The Jordan–Wigner solution of a cluster–Ising model in a field on an open chain of four sites

Each site has a spin ½ with Pauli matrices X, Y, Z, and a string is a product of these. Enclose the lowest eigenvalue E₀ of
  (a) H = X₁Z₂X₃ + X₂Z₃X₄ + 2X₁X₂ − 2X₂X₃ + 2X₃X₄ − Z₁ − 3Z₂ − 3Z₃ − Z₄
  (b) H = 2X₁Z₂X₃ − X₂Z₃X₄ − X₁X₂ − X₂X₃ − X₃X₄ − Z₁ − 2Z₂ − Z₃ − 2Z₄
  (c) H = −X₁Z₂X₃ − X₂Z₃X₄ − X₁X₂ − X₂X₃ − X₃X₄ − 2Z₁ − 2Z₂ − 2Z₃ − 2Z₄

Bounds, including intermediate ones, are rounded outwards (lower ones down, upper ones up). Percentages come from the rounded numbers as printed.

(a) Let aⱼ = Z₁⋯Zⱼ₋₁Xⱼ and bⱼ = Z₁⋯Zⱼ₋₁Yⱼ, which all anticommute and square to 1. Then X₁Z₂X₃ = ia₃b₁, X₂Z₃X₄ = ia₄b₂, X₁X₂ = ia₂b₁, X₂X₃ = ia₃b₂, X₃X₄ = ia₄b₃, Z₁ = −ia₁b₁, Z₂ = −ia₂b₂, Z₃ = −ia₃b₃, Z₄ = −ia₄b₄. So H = Σ Mⱼₖ iaⱼbₖ. Rotating the a's and the b's separately makes M diagonal, so the levels are Σ ±ε over its singular values ε.

Here M = [[1, 0, 0, 0], [2, 3, 0, 0], [1, −2, 3, 0], [0, 1, 2, 1]] and MMᵀ = [[1, 2, 1, 0], [2, 13, −4, 3], [1, −4, 14, 4], [0, 3, 4, 6]], with characteristic polynomial x⁴ − 34x³ + 331x² − 754x + 81. Its roots x = ε² give
  0.33 < ε < 0.34, where it goes from about 2.8 to −1.8
  1.75 < ε < 1.76, where it goes from about −12 to 2.9
  3.62 < ε < 3.63, where it goes from about 19 to −24
  4.2 < ε < 4.21, where it goes from about −23 to 76
The lowest level is at least −0.34 − 1.76 − 3.63 − 4.21 = −9.94 and at most −9.900.

So −9.940 ≤ E₀ ≤ −9.900, and the gap 2ε to the next level is at least 0.66. The term-by-term bound, −16, is 61% deeper than this lower bound.

(b) Here M = [[1, 0, 0, 0], [−1, 2, 0, 0], [2, −1, 1, 0], [0, −1, −1, 2]] and MMᵀ = [[1, −1, 2, 0], [−1, 5, −4, −2], [2, −4, 6, 0], [0, −2, 0, 6]], with characteristic polynomial x⁴ − 18x³ + 88x² − 96x + 16. Its roots x = ε² give
  0.45 < ε < 0.46, where it goes from about 0.021 to −0.54
  1.11 < ε < 1.12, where it goes from about −0.054 to 0.99
  2.47 < ε < 2.48, where it goes from about 3.7 to −2.5
  3.23 < ε < 3.24, where it goes from about −0.16 to 27
The lowest level is at least −0.46 − 1.12 − 2.48 − 3.24 = −7.3 and at most −7.260.

So −7.300 ≤ E₀ ≤ −7.260, and the gap 2ε to the next level is at least 0.9. The term-by-term bound, −12, is 64% deeper than this lower bound.

(c) Here M = [[2, 0, 0, 0], [−1, 2, 0, 0], [−1, −1, 2, 0], [0, −1, −1, 2]] and MMᵀ = [[4, −2, −2, 0], [−2, 5, −1, −2], [−2, −1, 6, −1], [0, −2, −1, 6]], with characteristic polynomial x⁴ − 21x³ + 150x² − 401x + 256. Its roots x = ε² give
  0.95 < ε < 0.96, where it goes from about 1.5 to −1.9
  2.22 < ε < 2.23, where it goes from about −0.79 to 0.34
  2.61 < ε < 2.62, where it goes from about 0.067 to −0.79
  2.88 < ε < 2.89, where it goes from about −0.70 to 1.5
The lowest level is at least −0.96 − 2.23 − 2.62 − 2.89 = −8.7 and at most −8.660.

So −8.700 ≤ E₀ ≤ −8.660, and the gap 2ε to the next level is at least 1.9. The term-by-term bound, −13, is 49% deeper than this lower bound.